Pairing of 11 active electrons in levels of a ring: quasi-spin bounds

Above four frozen levels, the model keeps six levels (m=±4, m=±5, m=±6, m=±7, m=±8, m=±9) at ε = 0, 9, 20, 33, 48, 65 (in model units), with room for 2, 2, 2, 2, 2, 2 time-reversed pairs. Of the 11 electrons, one in m=±9 stays unpaired (seniority 1), and its fixed energy 65 is left out. With p_j pairs in level j, and S₊ = Σ S_j₊ creating a pair in any state,
H = 18 p₂ + 40 p₃ + 66 p₄ + 96 p₅ + 130 p₆ − G S₊S₋, G = 15.
Bound the lowest energy E in this sector.

Bounds are rounded outwards (lower ones down, upper ones up), and the terms that go into them to the safe side. Gaps come from the printed numbers, unless stated otherwise.

Blocking leaves Ω = 2, 2, 2, 2, 2, 1 places for 5 pairs. The levels are quasi-spins 1, 1, 1, 1, 1, 1/2, with S_j₊S_j₋ = p_j(Ω_j − p_j + 1). The Fermi sea p = (2, 2, 1, 0, 0, 0) gives E ≤ 76 − 15·(2·1 + 2·1 + 1·2) = −14. The total quasi-spin is ≤ 11/2, so its Casimir gives S₊S₋ ≤ 5·7 = 35 and E ≥ 76 − 15·35 = −449. The state φ that attains 35 fills each level to 5/11, and has energy (5/11)·570 − 525 ≤ −265.9.

Pair vibrations (RPA). Close the lowest three levels, with six pairs and energy 116. Let b = S_j₋/√Ω_j above and S_j₊/√Ω_j below. Then b†b is at most the number of excitations and [b, b†] ≤ 1, so Bogoliubov's sum of squares for true bosons, if stable, still bounds H from below. Give the bosons the coupling 2, and bound the other 13 of G by the Casimir. The modes solve
2/z + 2/(z − 18) + 2/(z − 40) + 2/(66 − z) + 2/(96 − z) + 1/(130 − z) = 1/2.
At z = 49.01 the left side is at most 0.04081 + 0.06450 + 0.22198 + 0.11772 + 0.04257 + 0.01235 < 1/2, so this chemical potential is stable, and the roots below that are ≤ 3.19, 22.52 and 49.01. Their shifts from the closed levels give the zero-point energy, and the missing pair counts at the chemical potential, so E ≥ 116 − 49.01 − (3.19 − 0) − (22.52 − 18) − (49.01 − 40) − 13·35 ≥ −404.8.

Schur complement. The state φ draws 5 of 11 places without replacement, so its energy variance is (5·6/10)·[47892/11 − (570/11)²] ≤ 5006.09. Orthogonal to φ the quasi-spin is ≤ 9/2, so S₊S₋ ≤ 4·6 and H ≥ 76 − 15·24 = −284. With φ's energy rounded down, the lower root of (−265.91 − E)(−284 − E) = 5006.09 gives E ≥ −346.3.

Two-level pieces. Write H as a sum of five pieces, each with one step of the spectrum and a share of G, so that E is at least the sum of their minima. With q pairs above level k, a piece is tridiagonal in q, for two quasi-spins that Perron–Frobenius makes maximal.
k | piece | quasi-spins | q | lowest ≥
1 | 18 q − 2.1 S₊S₋ | 1, 9/2 | 3 to 5 | −5.92
2 | 22 q − 3.45 S₊S₋ | 2, 7/2 | 1 to 5 | −59.71
3 | 26 q − 4.05 S₊S₋ | 3, 5/2 | 0 to 5 | −93.88
4 | 30 q − 3.9 S₊S₋ | 4, 3/2 | 0 to 3 | −107.18
5 | 34 q − 1.5 S₊S₋ | 5, 1/2 | 0 to 1 | −46.81
Piece 1 has diagonal (5.7, 17.4, 37.5) and off-diagonal −2.1·(√48, √50). Shifted by 5.92, its pivots are 11.6, 5.10, 0.21 > 0.
Piece 4 has diagonal (−78, −59.7, −25.8, 23.7) and off-diagonal −3.9·(√60, √80, √54). Shifted by 107.18, its pivots are 29.2, 16.2, 6.29, 0.36 > 0.
Piece 5 has diagonal (−45, −9.5) and off-diagonal −1.5·(√30). Shifted by 46.81, its pivots are 1.81, 0.017 > 0.
Summing all five, E ≥ −313.5.

Barta. No off-diagonal element of H is positive, so E is at least the least local energy Hψ/ψ of any ψ > 0. With the amplitude Π x_j^p_j on each placement of the 5 pairs, Hψ/ψ = Σ 2ε_j p_j − G[5 + (Σ p_j/x_j)(Σ (Ω_j − p_j) x_j)]. For x = 1, 0.904, 0.771, 0.657, 0.574, 0.496, the five lowest of the 96 fillings p and the highest are
(2, 1, 2, 0, 0, 0): 98 − 15·(5 + 5.701·3.862) ≥ −307.3
(2, 2, 1, 0, 0, 0): 76 − 15·(5 + 5.5095·3.729) ≥ −307.2
(0, 0, 2, 2, 1, 0): 308 − 15·(5 + 7.381·4.878) ≥ −307.1
(0, 0, 1, 2, 2, 0): 364 − 15·(5 + 7.826·5.075) ≥ −306.8
(0, 0, 0, 2, 2, 1): 454 − 15·(5 + 8.545·5.35) ≥ −306.8
(1, 2, 0, 0, 1, 1): 262 − 15·(5 + 6.971·4.43) ≥ −276.3
So E ≥ −307.3.

The projected BCS state (S₁₊ + 0.9 S₂₊ + 0.78 S₃₊ + 0.66 S₄₊ + 0.55 S₅₊ + 0.46 S₆₊)⁵|blocked⟩/5! has a squared norm of about 27.4, the t⁵ coefficient of (1 + t)² (1 + 0.81 t)² (1 + 0.6084 t)² (1 + 0.4356 t)² (1 + 0.3025 t)² (1 + 0.2116 t). It has ⟨p⟩ ≈ 1.25, 1.14, 0.977, 0.795, 0.614, 0.231 and, from unrounded values, Σ 2ε_j⟨p_j⟩ ≤ 201.0012 and ⟨S₊S₋⟩ ≥ 33.087064, so E ≤ 201.0012 − 15·33.087064 ≤ −295.304. Barta's least and greatest local energies Hψ/ψ for a converged ψ > 0 (96 components, 20 ms) give −295.346 ≤ E ≤ −295.345, with ⟨p⟩ ≈ 1.25, 1.13, 0.976, 0.798, 0.619, 0.232. That upper bound is a gain of 281.345 on the sea, of which this projected state misses 0.015%.

The column G = 15 gives the gap from each lower bound above to −295.345, as a share of that gain. The other two use their own gains, and retuned, unrounded bounds.
method | G = 3.75 | G = 15 | G = 60 | time
Casimir | 439% | 55% | 11% | <1 ms
bosons | 219% | 39% | 8.4% | 0.2 s
Schur | 380% | 18% | 0.17% | <1 ms
two-level pieces | 96% | 6.5% | 0.34% | 0.1 s
Barta | 65% | 4.2% | 0.23% | 70 ms